Bottom of the lowest band, from local energies, in a monoclinic lattice with space group P2/c

A particle in the infinite continuum has H = −∇² + V, where

V = −0.4 C₁ + 0.4 C₂ + 0.6 C₃
C₁ = cos x
C₂ = cos y
C₃ = sin y sin z

The coordinates are the phases bᵢ·r of the cell's reciprocal basis, so ∇² = ∂x² + 0.5∂x∂z + 1.25∂y² + 1.5∂z², with energies in units of ħ²b₁²/2m. Reciprocal vectors G = (h, j, l) have integer entries, and |G|² = h² + 0.5hl + 1.25j² + 1.5l². Bound the least energy E₀, which is measured from V's mean.

Bounds are rounded outwards (lower ones down, upper ones up). Percentages come from the printed numbers.

Term by term V ≥ −(0.4×1 + 0.4×1 + 0.6×1) = −1.4, and subdividing the cell proves V ≥ v = −1.13. To improve on E₀ ≥ −1.13, write H = (∇ + ∇S)†·(∇ + ∇S) + ε, with S real and periodic. Here ε = V + ∇²S − |∇S|² is the local energy of exp(−S). The first term is nonnegative and annihilates exp(−S), so min ε ≤ E₀ ≤ max ε (Barta).

Build S from C₁, C₂ and C₃. Each symmetrized wave C below has −∇²C = tC, so its coefficient in ∇Cᵢ·∇Cⱼ is that in CᵢCⱼ times (tᵢ + tⱼ − t)/2.

wave | t | size at most
C₁ | 1 | 1
C₂ | 1.25 | 1
C₃ | 2.75 | 1
C₄ = cos x cos y | 2.25 | 1
C₅ = sin(x − z) sin y | 3.25 | 1
C₆ = cos 2x | 4 | 1
C₇ = sin(x + z) sin y | 4.25 | 1
C₈ = cos 2y | 5 | 1
C₉ = cos 2z | 6 | 1
C₁₀ = sin 2y sin z | 6.5 | 1
C₁₁ = cos 2y cos 2z | 11 | 1

C₁² = 1/2 + (1/2) C₆, so |∇C₁|² = 1/2 − (1/2) C₆
C₁C₂ = C₄, so ∇C₁·∇C₂ = 0
C₁C₃ = −(1/2) C₅ + (1/2) C₇, so ∇C₁·∇C₃ = −(1/8) C₅ − (1/8) C₇
C₂² = 1/2 + (1/2) C₈, so |∇C₂|² = 5/8 − (5/8) C₈
C₂C₃ = (1/2) C₁₀, so ∇C₂·∇C₃ = −(5/8) C₁₀
C₃² = 1/4 − (1/4) C₈ − (1/4) C₉ + (1/4) C₁₁, so |∇C₃|² = 11/16 − (1/16) C₈ + (1/16) C₉ − (11/16) C₁₁

For S = s₁C₁ + s₂C₂ + s₃C₃, ε has mean −0.5 s₁² − 0.625 s₂² − 0.6875 s₃², and its terms include C₁ times −0.4 − s₁, C₂ times 0.4 − 1.25 s₂ and C₃ times 0.6 − 2.75 s₃.

The coefficients −0.4, 0.32 and 12/55 would make ∇²S cancel V. Tuned for a term-by-term estimate, S = −0.4 C₁ + 0.32 C₂ + 0.22 C₃ gives
ε = −0.177275 − 0.005 C₃ − 0.022 C₅ + 0.08 C₆ − 0.022 C₇ + 0.067025 C₈ − 0.003025 C₉ + 0.088 C₁₀ + 0.033275 C₁₁.
The waves add up to at most 0.3204 in size, so E₀ ≥ −0.498.

Tuned for the true minimum, S = −0.3 C₁ + 0.22 C₂ + 0.19 C₃ gives
ε = −0.10006875 − 0.1 C₁ + 0.125 C₂ + 0.0775 C₃ − 0.01425 C₅ + 0.045 C₆ − 0.01425 C₇ + 0.03250625 C₈ − 0.00225625 C₉ + 0.05225 C₁₀ + 0.02481875 C₁₁.
At (0, π, π/2), ε ≈ −0.270, and subdivision proves −0.292 ≤ ε ≤ 0.25 everywhere.

Since min ε is concave in S, it can be maximized numerically, and then proved by subdivision. The listed waves join S in order of their terms' sizes in the last ε above. The shortfall is measured from the upper end of −0.167268 ≤ E₀ ≤ −0.167267, which Ritz's method and a Schur complement give in 536 fully symmetric functions (the ground state is positive, so it has that symmetry).

waves in S | rounded coefficients of C₁, C₂, C₃ | E₀ ≥ | relative shortfall | time
C₁, C₂ and C₃ | −0.30, 0.22, 0.19 | −0.292 | 75% | 0.1 s
+ C₆, C₁₀ | −0.36, 0.24, 0.20 | −0.255 | 52% | 64 ms
+ C₅, C₈, C₁₁ | −0.36, 0.29, 0.21 | −0.198 | 18% | 0.2 s
+ C₄, C₇, C₉ | −0.37, 0.30, 0.21 | −0.188 | 12% | 0.3 s
+ 11 more from the previous row's ε | −0.38, 0.31, 0.22 | −0.1716 | 2.6% | 1.1 s
+ 22 more from the previous row's ε | −0.39, 0.31, 0.22 | −0.16795 | 0.41% | 1.3 s

Add one wave to C₁, C₂ and C₃ and optimize again, for six of the eight others. C₅ with a rounded coefficient of −0.0078 gives E₀ ≥ −0.272 (removing 16% of the shortfall), C₆ with 0.015 gives −0.256 (29%), C₇ with −0.0061 gives −0.272 (16%), C₈ with 0.0064 gives −0.273 (15%) and C₁₁ with 0.0019 gives −0.278 (11%). C₁₀ removes little or nothing.

Second-order perturbation theory gives −0.4²×(1/2)/1 − 0.4²×(1/2)/1.25 − 0.6²×(1/4)/2.75 ≈ −0.17673, which is provably too low, by about 5.7% of |E₀|.